Mean-field theory and entanglement in the XY model in a field on a triangle with a tail

Each site has a spin ½ with Pauli matrices X, Y, Z, and a string is a product of these. Is the lowest energy of a product of single-site states also a lower bound on the lowest eigenvalue E₀?
  (a) H = −2X₁X₂ − X₁X₃ − X₂X₃ − 2X₃X₄ − Y₁Y₂ − 2Y₁Y₃ − 2Y₂Y₃ − 2Y₃Y₄ − 4X₁ − 4X₂ − 4X₃ − 2X₄
  (b) H = −2X₁X₂ − 2X₁X₃ − 2X₂X₃ − 2X₃X₄ − 2Y₁Y₂ − 2Y₁Y₃ − 2Y₂Y₃ − 2Y₃Y₄ − 3Z₁ − 3Z₂ − 3Z₃ − 3Z₄

Bounds are rounded outwards (lower ones down, upper ones up). Percentages come from the rounded numbers as printed.

(a) Such a product, with Bloch vectors (xᵢ, yᵢ, zᵢ), has the energy E = −2x₁x₂ − x₁x₃ − x₂x₃ − 2x₃x₄ − y₁y₂ − 2y₁y₃ − 2y₂y₃ − 2y₃y₄ − 4x₁ − 4x₂ − 4x₃ − 2x₄. Each vector has length at most 1, so with one Lagrange multiplier for each site,
  L = 7(x₁² + y₁²) + 7(x₂² + y₂²) + 8(x₃² + y₃²) + 4(x₄² + y₄²) ≤ 26,
and completing the squares gives
  2E + L + 14 = (−y₃ + 2y₄)² + (−x₃ + 2x₄ − 1)² + (1/7)(7y₁ − y₂ − 2y₃)² + (16/21)(3y₂ − y₃)² + (17/3)y₃² + (1/7)(7x₁ − 2x₂ − x₃ − 4)² + (9/35)(5x₂ − x₃ − 4)² + (33/5)(x₃ − 1)².
So every product of single-site states, and every mixture of them, has E ≥ −(26 + 14)/2 = −20.

Now allow entanglement, and take these blocks side by side (unnormalized, with Z = 1 on ↑):
  2|↑↑↑⟩ + 3|↑↑↓⟩ + 3|↑↓↑⟩ + 3|↑↓↓⟩ + 3|↓↑↑⟩ + 3|↓↑↓⟩ + 3|↓↓↑⟩ + 2|↓↓↓⟩ on sites 1, 2 and 3, with ⟨X₁⟩ = ⟨X₂⟩ = ⟨X₃⟩ = ⟨X₁X₂⟩ = ⟨X₁X₃⟩ = ⟨X₂X₃⟩ = 30/31, ⟨Y₃⟩ = 0, ⟨Y₁Y₂⟩ = ⟨Y₁Y₃⟩ = ⟨Y₂Y₃⟩ = 6/31
  |↑⟩ + |↓⟩ on site 4, with ⟨X₄⟩ = 1, ⟨Y₄⟩ = 0
A term's mean is the product of its parts' means in the blocks. This gives ⟨H⟩ = −2·(30/31) − 30/31 − 30/31 − 2·(30/31) − 6/31 − 2·(6/31) − 2·(6/31) − 4·(30/31) − 4·(30/31) − 4·(30/31) − 2 = −632/31 ≤ −20.3870. That is 1.9% deeper than the bound on products. So mean-field theory gives no lower bound, and every ground state is entangled.

On any set of mutually anticommuting strings P, Σ⟨P⟩² ≤ 1, because the operator Σ⟨P⟩P has the mean Σ⟨P⟩² and squares to that same number. These inequalities can be added with weights. The weighted sets
  5 × {Y₁Y₂, X₁}
  1 × {Y₁Y₂, X₂}
  4 × {X₁X₂, Y₁Y₃}
  2 × {X₂X₃, Y₁Y₃}
  3 × {Y₁Y₃, X₁}
  3 × {Y₁Y₃, X₃}
  8 × {Y₂Y₃, X₂}
  4 × {X₃X₄, Y₂Y₃}
  2 × {X₁X₃, Y₃Y₄}
  5 × {Y₃Y₄, X₃}
  4 × {Y₃Y₄, X₄}
add up to 4⟨X₁X₂⟩² + 2⟨X₁X₃⟩² + 2⟨X₂X₃⟩² + 4⟨X₃X₄⟩² + 6⟨Y₁Y₂⟩² + 12⟨Y₁Y₃⟩² + 12⟨Y₂Y₃⟩² + 11⟨Y₃Y₄⟩² + 8⟨X₁⟩² + 9⟨X₂⟩² + 8⟨X₃⟩² + 4⟨X₄⟩² ≤ 41. By Cauchy–Schwarz, with each squared coupling divided by its coefficient in that sum,
  ⟨H⟩² ≤ 41·(4/4 + 1/2 + 1/2 + 4/4 + 1/6 + 4/12 + 4/12 + 4/11 + 16/8 + 16/9 + 16/8 + 4/4) = 89093/198,
so all states have ⟨H⟩ ≥ −21.2124.

Hence −21.2124 ≤ E₀ ≤ −20.3870, a gap of 4.0% of the trial energy's depth below the spectrum's mean (at 0). Numerically (uncertified) E₀ ≈ −20.6562, so the lower bound has 67% of the slack.

(b) Here E = −2x₁x₂ − 2x₁x₃ − 2x₂x₃ − 2x₃x₄ − 2y₁y₂ − 2y₁y₃ − 2y₂y₃ − 2y₃y₄ − 3z₁ − 3z₂ − 3z₃ − 3z₄. With
  L = 5(x₁² + y₁² + z₁²) + 5(x₂² + y₂² + z₂²) + 5(x₃² + y₃² + z₃²) + 4(x₄² + y₄² + z₄²) ≤ 19,
we have
  2E + L + 153/20 = (−x₃ + 2x₄)² + (−y₃ + 2y₄)² + (1/4)(4z₄ − 3)² + (1/5)(5z₁ − 3)² + (1/5)(5z₂ − 3)² + (1/5)(5z₃ − 3)² + (−x₁ − x₂ + 2x₃)² + (1/4)(4x₁ − 3x₂)² + (7/4)x₂² + (−y₁ − y₂ + 2y₃)² + (1/4)(4y₁ − 3y₂)² + (7/4)y₂².
So every product of single-site states has E ≥ −(19 + 153/20)/2 = −13.325.

Now allow entanglement, and take these blocks side by side:
  |↑↑↓⟩ + |↑↓↑⟩ + |↓↑↑⟩ on sites 1, 2 and 3, with ⟨Z₁⟩ = ⟨Z₂⟩ = ⟨Z₃⟩ = 1/3, ⟨X₃⟩ = ⟨Y₃⟩ = 0, ⟨X₁X₂⟩ = ⟨X₁X₃⟩ = ⟨Y₁Y₂⟩ = ⟨Y₁Y₃⟩ = ⟨X₂X₃⟩ = ⟨Y₂Y₃⟩ = 2/3
  |↑⟩ on site 4, with ⟨X₄⟩ = ⟨Y₄⟩ = 0, ⟨Z₄⟩ = 1
This gives ⟨H⟩ = −2·(2/3) − 2·(2/3) − 2·(2/3) − 2·(2/3) − 2·(2/3) − 2·(2/3) − 3·(1/3) − 3·(1/3) − 3·(1/3) − 3 = −14. That is 5.1% deeper than the bound on products, so the ground state is entangled.

The weighted sets
  2 × {X₁X₃, Y₁Y₂, Z₁}
  3 × {X₂X₃, Y₁Y₂, Z₂}
  3 × {X₁X₂, Y₁Y₃, Z₁}
  1 × {X₂X₃, Y₁Y₃, Z₃}
  2 × {X₁X₂, Y₂Y₃, Z₂}
  2 × {X₃X₄, Y₂Y₃, Z₃}
  2 × {X₃X₄, Z₄}
  2 × {X₁X₃, Y₃Y₄, Z₃}
  2 × {Y₃Y₄, Z₄}
add up to 5⟨X₁X₂⟩² + 4⟨X₁X₃⟩² + 4⟨X₂X₃⟩² + 4⟨X₃X₄⟩² + 5⟨Y₁Y₂⟩² + 4⟨Y₁Y₃⟩² + 4⟨Y₂Y₃⟩² + 4⟨Y₃Y₄⟩² + 5⟨Z₁⟩² + 5⟨Z₂⟩² + 5⟨Z₃⟩² + 4⟨Z₄⟩² ≤ 19. By Cauchy–Schwarz,
  ⟨H⟩² ≤ 19·(4/5 + 4/4 + 4/4 + 4/4 + 4/5 + 4/4 + 4/4 + 4/4 + 9/5 + 9/5 + 9/5 + 9/4) = 1159/4,
so all states have ⟨H⟩ ≥ −√1159/2 ≥ −17.0221.

Hence −17.0221 ≤ E₀ ≤ −14, a gap of 22% of the trial energy's depth below the spectrum's mean (at 0). Numerically E₀ ≈ −14.6803, so the lower bound has 77% of the slack.